Contact forces on a line: energy bounds for AAABC with masses 1 : 3 : 6

Particles on a continuous line, at zero total momentum, have H = Σpᵢ²/2mᵢ − Σgᵢⱼ δ(xᵢ − xⱼ), with ħ = 1, masses m_A = 1, m_B = 3 and m_C = 6, and couplings g_AA = 0, g_AB = 2, g_AC = 2 and g_BC = 1. Like particles are bosons. Bound the bottom E of the spectrum of AAABC, and test its stability.

Bounds given as decimals are rounded outwards (lower ones down, upper ones up), and decimal values of ε down. Percentages come from the printed numbers.

Pairs. If the kinetic energy is shared out as Σaᵢⱼpᵢⱼ², with pᵢⱼ conjugate to xᵢ − xⱼ, each attractive pair contributes at least −g²/4a. With μ the reduced mass, the naive a = 1/(8μ) drops the pairs' overall motion, and Hall and Post's a = (mᵢ + mⱼ)/(2μΣm) does not. Their optimized version also mixes spectators' momenta into each pᵢⱼ (particles are numbered alphabetically). Percentages are gaps to the best upper bound, relative to its size.
The attractive pairs AB, AC and BC get a = (1/6, 7/48, 1/16) and E ≥ 3 × (−6) + 3 × (−48/7) − 4 = −298/7 (163%), or a = (2/9, 49/144, 3/16) and E ≥ 3 × (−9/2) + 3 × (−144/49) − 4/3 ≥ −23.65 (46%). With p₁₄ = (p₁ − p₄)/2 − (26/87)(p₂ + p₃) − (20/87)p₅, p₁₅ = (p₁ − p₅)/2 − (59/160)(p₂ + p₃) − (47/160)p₄ and p₄₅ = (p₄ − p₅)/2 − (7/80)(p₁ + p₂ + p₃), the shares can be a = (0.3692, 0.3494, 0.1245), rounded down, and E ≥ −18.72 (16%).

Orderings. Cut space into the orderings of the particles, and split each contact's g into shares y and y′ for the two orderings that meet there. In one ordering, give the particles numbers u that step up by y from left to right. Completing the squares |∂ᵢΨ + 2mᵢuᵢΨ|², with Σmu shifted to 0, absorbs those shares and leaves the energy ε = −2[Σmu² − (Σmu)²/Σm], so E ≥ min ε. One choice is y = g/2. Another is Barta's, 2mᵢuᵢ = −∂ᵢ ln ψ for ψ = exp(−Σκᵢⱼ|xᵢ − xⱼ|) with κ = μg, and then ε is ψ's local energy. Mirror images are counted together.
Here κ = 0 (AA), 3/2 (AB), 12/7 (AC) and 2 (BC).
ordering | ε for y = g/2 | 2mu from ψ | its ε
AAABC | −9 | −45/14, −45/14, −45/14, 5/2, 50/7 | −20.80
AAACB | −57/8 | −45/14, −45/14, −45/14, 22/7, 13/2 | −23.37
AABAC | −203/6 | −45/14, −45/14, −1/2, −3/14, 50/7 | −14.65
AABCA | −251/24 | −45/14, −45/14, −1/2, 26/7, 45/14 | −16.69
AACAB | −155/6 | −45/14, −45/14, −2/7, 3/14, 13/2 | −17.41
AACBA | −59/6 | −45/14, −45/14, −2/7, 7/2, 45/14 | −17.55
ABAAC | −155/6 | −45/14, −7/2, −3/14, −3/14, 50/7 | −11.51
ABACA | −65/2 | −45/14, −7/2, −3/14, 26/7, 45/14 | −13.55
ACAAB | −131/6 | −45/14, −26/7, 3/14, 3/14, 13/2 | −13.41
BAAAC | −33/2 | −13/2, −3/14, −3/14, −3/14, 50/7 | −11.37
Halving is limited by AABAC, where u = (0, 0, 1, 2, 3) and E ≥ −2[61 − 23²/12] = −203/6 (109%). Barta's choice is limited by AAACB, and gives E ≥ −23.37 (44%).

Best shares. Maximizing min ε, with y + y′ ≥ g at each contact, is a convex problem, whose solution is rounded here. The last column compares its multipliers with the orderings' probabilities in the best one-term trial state, each rounded so that they add up to 1.
ordering | y | ε | probability
AAABC | 0, 0, 1.664, 0.322 | −16.30 | 0.070 / 0.062
AAACB | 0, 0, 1.567, 0.678 | −16.31 | 0.090 / 0.072
AABAC | 0, 1.249, 0.336, 0.681 | −16.29 | 0.072 / 0.075
AABCA | 0, 1.427, 0.443, 1.319 | −16.31 | 0.181 / 0.179
AACAB | 0, 1.316, 0.433, 0.818 | −16.29 | 0.099 / 0.092
AACBA | 0, 1.451, 0.557, 1.182 | −16.29 | 0.196 / 0.190
ABAAC | 0.898, 0.751, 0, 0.796 | −16.30 | 0.054 / 0.065
ABACA | 1.019, 0.573, 0.549, 1.204 | −16.30 | 0.145 / 0.157
ACAAB | 1.099, 0.684, 0, 0.981 | −16.31 | 0.069 / 0.076
BAAAC | 1.102, 0, 0, 0.901 | −16.30 | 0.024 / 0.032
So E ≥ −16.31, and with six decimals in y, E ≥ −16.30 (0.74%, 0.08 s).

Upper bounds. The state exp(−Σ c × gap between neighbours) is continuous if each rate c depends only on the two groups that the gap separates, and an ordering then has weight Π1/c, as does its mirror image.
Barta's ψ has c = 45/14 (A|AABC), 13/2 (B|AAAC), 50/7 (C|AAAB), 45/7 (AA|ABC), 47/7 (AB|AAC), 97/14 (AC|AAB) and 135/14 (BC|AAA), and the weighted mean of its unrounded ε gives E ≤ −16.00. Rates (3.2, 6.6, 7.7, 6.2, 7.1, 7.5, 9) give −16.13, and a sum of six such terms gives −16.18 (8.0 s).

Result. The same method bounds the fragments, whose energies are the break-up thresholds. For the whole cluster, −16.30 ≤ E ≤ −16.18. The thresholds obey E(AABC) ≥ −10.98, E(ABC) + E(AA) ≥ −5.85, E(AAAC) ≥ −5.20 and E(AAC) + E(AB) ≥ −4.95, and the rest are no lower than the last, so AAABC is stable by at least 5.2.